A moment bootstrap for the ionic t–V model on a chain with triangles and five sites per cell at n = 1/2

Spinless fermions move on an infinite one-dimensional lattice with sites A, B, C, D and E in each cell. Each cell's bonds, with the far end's cell offset in brackets, are of four types:
  α: A–B, A–E, B–C, C–E
  β: B–D, E–D(1)
  γ: B–E
  δ: E–B(1)
Coordination numbers are 2 for A, C and D, and 5 for B and E.

  H = Σ_bonds [−t T_ij + V q_i q_j] + Σ_sites ε q_i,

with T_ij = c†_i c_j + h.c. and q_i = n_i − ½. Here t = 1 and V = 1.5; ε = 0.25 on A and C; ε = −0.25 on B, D and E. There are n = 1/2 fermions per site, or 5/2 per cell, and e is the ground-state energy per site. Which families of operators raise the lower bound on e most?

Bounds on e are rounded outwards (lower ones down, upper ones up), and a tiny safety margin can shift even round values. Gaps and percentages come from the rounded bounds.

For any operators O_a, the matrix ⟨O_a† O_b⟩ is positive semidefinite. The expectation values (moments) of a ground state averaged over the symmetries of H obey this. So the least energy of all symmetric moments that do, and that have the given density, is a lower bound, which a sum of squares certifies. Sites are named by position, so B1 is site B of cell 1. The equations of motion
  [c(A0), H] = 0.25 c(A0) − [c(B0) + c(E0)] + 1.5 [q(B0) + q(E0)] c(A0),
  [c(B1), H] = −[c(E0) + c(A1) + c(C1) + c(D1) + c(E1)] − 0.25 c(B1) + 1.5 [q(E0) + q(A1) + q(C1) + q(D1) + q(E1)] c(B1),
  [c(D1), H] = −[c(E0) + c(B1)] − 0.25 c(D1) + 1.5 [q(E0) + q(B1)] c(D1)
suggest which O to try.

Positive density matrices on single bonds, kept throughout, give e ≥ −2.20001. At that optimum the amplitudes g = ⟨c†_i c_j⟩ around site B have Σg² = 5 × 0.500² ≈ 1.250, above Pauli's limit ⟨n⟩(1 − ⟨n⟩) = 0.500 × 0.500 ≈ 0.250. Operators are taken from windows: those of radius 0 to 5, counted in bonds, around the site A0 hold 1, 3, 8, 14, 18 and 24 sites. Taking as O every c_i and c†_i in the largest window gives −1.29326. With windows of radius 0, 1, 2, 3 and 5 this bound is −2.20001, −1.76569, −1.30639, −1.29417 and −1.29326.

Upper bounds come from trial states. Uncorrelated sites, filled at random so as to minimize just the on-site terms, have energy −1/6. A Hartree–Fock state in a doubled cell (densities that differ by up to 0.59 on equivalent sites) gives e ≤ −0.84134. A matrix-product state of bond dimension 16 gives e ≤ −0.84513. A gap is the distance from a lower bound to −0.84513, relative to the energy −1/6 + 0.84513 ≈ 0.67846 gained over the uncorrelated sites.

Each round now tries every remaining family and keeps the best. One-site operators fill the window of radius 4, and the others that of radius 3, which has 21 bonds. Here a pair i, j is a bond; a triple i, j, k is any three connected sites; l is two bonds from i. Adjoints are included. The 6-site ρ is the density matrix of the sites A0 B0 C0 E0 B1 D1. A ground state also has ⟨[H, O]⟩ = 0, which is tried for number-conserving O of low degree whose equation needs no new moments. Trials above a size limit were skipped. Each entry is the rise of the rounded lower bound, in percent of the distance 0.44813 from −1.29326 to the upper bound, and 0 stands for anything under 0.05.
family | new moments at first | round 1 | round 2 | round 3
{n_i, c†_i c_j} | 175 | 86.0 | 0.5 | 0
c_i c_j | 48 | 71.5 | 0.1 | 0
q_i c_j | 300 | 94.7 | 2.4 | kept
q_i q_j | 44 | 74.1 | 0 | 0
c†_i c_j c_k | 1244 | 0 | 2.0 | not tried
c_i c_j c_k | 220 | 74.1 | 0.1 | 0
c†_i c_l | 145 | 0 | 0 | 0
q_i c_l | 462 | 28.3 | 1.2 | 0.9
6-site ρ | 255 | 95.7 | kept | kept
⟨[H, O]⟩ = 0 | 0 | no equations | 0.4 | 0.2
Once 6-site ρ is in, the gain from c†_i c_j c_k grows from 0% to 2.0%. Most of what q_i c_j offered in round 1 is also supplied by 6-site ρ. Most of what {n_i, c†_i c_j} offered in round 1 is also supplied by 6-site ρ.

In the ladder each row adds to those above it. The last columns are some uncertified means at one optimum. Sums and limits use their unrounded values.
added | moments | largest matrix | seconds for this solve alone | lower bound | gap | T_ij on α | q_i q_j on α | T_ij on β | T_ij on γ | T_ij on δ | Σg² | Pauli's limit
bonds only | 11 | 2 | <0.1 | −2.20001 | 200% | 1.000 | −0.250 | 1.000 | 1.000 | 1.000 | 1.250 | 0.250
c_i | 53 | 24 | <0.1 | −1.29326 | 66% | 0.429 | −0.250 | 0.551 | 0.315 | 0.334 | 0.221 | 0.250
6-site ρ | 308 | 24 | 0.1 | −0.86454 | 2.9% | 0.447 | −0.094 | 0.518 | 0.322 | 0.276 | 0.212 | 0.247
q_i c_j | 547 | 66 | 0.3 | −0.85362 | 1.3% | 0.438 | −0.087 | 0.525 | 0.330 | 0.269 | 0.210 | 0.247
q_i c_l | 1205 | 120 | 2 | −0.84947 | 0.64% | 0.439 | −0.084 | 0.519 | 0.330 | 0.274 | 0.210 | 0.246

From the bound −0.84947 after round 3, leaving out c_i costs 0.01194; q_i c_j costs 0.00967; q_i c_l costs 0.00415; 6-site ρ costs 0.00209.

The gap 0.00434 of the best bound splits among the terms of H by the difference of their uncertified means:
term | coefficient per site | mean in the bound | in the best trial state | part of the gap
q_i on A and C | 0.1 | −0.00156 | −0.00931 | −0.0008
q_i on B and E | −0.1 | −0.05933 | −0.06663 | 0.0007
q_i on D | −0.05 | 0.12178 | 0.15189 | −0.0015
T_ij on α bonds | −0.8 | 0.43901 | 0.44017 | −0.0009
q_i q_j on α bonds | 1.2 | −0.08442 | −0.07784 | 0.0079
T_ij on β bonds | −0.4 | 0.51896 | 0.52169 | −0.0011
q_i q_j on β bonds | 0.6 | −0.09499 | −0.08447 | 0.0063
T_ij on γ bonds | −0.2 | 0.33033 | 0.34083 | −0.0021
q_i q_j on γ bonds | 0.3 | −0.01348 | −0.01642 | −0.0009
T_ij on δ bonds | −0.2 | 0.27409 | 0.28016 | −0.0012
q_i q_j on δ bonds | 0.3 | −0.02375 | −0.03085 | −0.0021

Result: −0.84947 ≤ e ≤ −0.84513, a gap of 0.64%.